Lowest energy at 1 flux quantum per cell in a rectangular lattice with plane group p2mm

A spinless charge in the infinite plane has H = (−i∇ − A)² + V, with

V = 0.1 C₁ + 0.1 C₂
C₁ = cos x
C₂ = cos x cos y

The coordinates are the phases bᵢ·r of the cell's reciprocal basis, so ∇² = ∂x² + 0.75∂y², with energies in units of ħ²b₁²/2m. Reciprocal vectors G = (h, j) have integer entries, and |G|² = h² + 0.75j². Lengths are in units of 1/b₁. The field B = curl A is uniform, and B times the cell's area is 2π × 1. Bound the bottom E₀ of the spectrum.

Bounds are rounded outwards (lower ones down, upper ones up) unless marked ≈, and the factors exp(−X/2) and √(1 − exp(−X)) below are rounded up. Percentages come from the printed numbers.

The cell's area is 4π²/√0.75, so B ≈ 0.1378322, and without V the Landau levels are (2n + 1)B. Term by term, V ≥ v = −(0.1×1 + 0.1×1) = −0.2. Hence E₀ ≥ B + v ≥ −0.0622. By the diamagnetic inequality, E₀ is also at least its value with no field, which plane waves put above −0.0065. To mix the two, let K = (−i∇ − A)² ≥ B and write H = 0.8K + (0.2K + V). The bracket is at least the bottom of −0.2∇² + V, which plane waves put above −0.0330. So E₀ ≥ 0.8B − 0.0330 ≥ 0.0772, better than either.

Let P project on the lowest Landau level. It turns a wave exp(iG·r) into exp(−X/2) times a unitary, with X = |G|²/2B. These are the waves of V and V²:

wave | G² | sum of coefficients' sizes ≤ | X | exp(−X/2) ≤
C₁ | 1 | 1 | 3.6276 | 0.164
C₂ | 1.75 | 1 | 6.3483 | 0.042
C₃ = cos y | 0.75 | 1 | 2.72 | 0.257
C₄ = cos 2y | 3 | 1 | 10.9 | 0.005
C₅ = cos 2x | 4 | 1 | 14.5 | 0.001
C₆ = cos 2x cos y | 4.75 | 1 | 17.2 | 0.001
C₇ = cos 2x cos 2y | 7 | 1 | 25.4 | 0.001

So ‖PVP‖ ≤ 0.1×0.164 + 0.1×0.042 = 0.0206. Each wave leaks out of the level with amplitude √(1 − exp(−X)), so the squared coupling to higher levels is at most (0.1×0.987 + 0.1×1)² ≤ 0.0395. It's also at most ‖PV²P‖, and
V² = 0.0075 + 0.01 C₃ + 0.0025 C₄ + 0.0075 C₅ + 0.01 C₆ + 0.0025 C₇
makes that at most 0.0075 + 0.01×0.257 + 0.0025×0.005 + 0.0075×0.001 + 0.01×0.001 + 0.0025×0.001 ≤ 0.0102. The two blocks of H are at least B − 0.0206 ≥ 0.11723 and 3B + v ≥ 0.21349. The 2×2 matrix with that diagonal and squared coupling 0.0102 gives E₀ ≥ 0.0534, which is no improvement. From above, the level's Gaussian state damps each wave by exp(−X). Centred at (1, 0)π, where C₁ ≈ −1.0000 and C₂ ≈ −1.0000, it gives E₀ ≤ 0.1350.

The unitaries for (1, 0) and (0, 1) commute up to exp(±2πi × 1), so they reduce to plain phases exp(iθ₁) and exp(iθ₂). Now let P keep N levels. At each θ, Ritz's method gives an upper bound. Any E < (2N + 1)B + v is a lower one if no eigenvalue falls below it on subtracting [PV²P − (PVP)²]/[(2N + 1)B + v − E] (Schur). The best state's energy is stationary in θ, so a grid of half-spacing δ misses it by at most ½Σ|V(G)|(|h| + |j|)²δ² ≈ 0.250δ², an allowance that the lower bounds include.

N | (2N + 1)B + v | E₀ ≥ | E₀ ≤ | width/(B − E₀) | allowance for θ | time
1 | 0.21 | 0.0598 | 0.1174 | 226% | 0.00085 | 0.3 s
2 | 0.49 | 0.1000 | 0.1174 | 68% | 9.4×10⁻⁵ | 0.6 s
4 | 1.04 | 0.1103 | 0.1137 | 13% | 9.4×10⁻⁵ | 0.6 s
8 | 2.14 | 0.1121 | 0.1135 | 5.5% | 1.0×10⁻⁵ | 0.7 s
32 | 8.76 | 0.112322 | 0.112333 | 0.043% | 1.0×10⁻⁵ | 1.5 s

So 0.112322 ≤ E₀ ≤ 0.112333, and the lattice lowers the energy by between 0.025499 and 0.025511. The lowest level's upper bound alone finds 80% of the proved 0.025499. At other fields:

flux quanta | B | E₀ | B − E₀
0 | 0 | [−0.0065, −0.0064] | [0.0064, 0.0065]
1 | 0.1378322 | [0.112322, 0.112333] | [0.025499, 0.025511]
2 | 0.27566 | [0.2302, 0.2304] | [0.0452, 0.0455]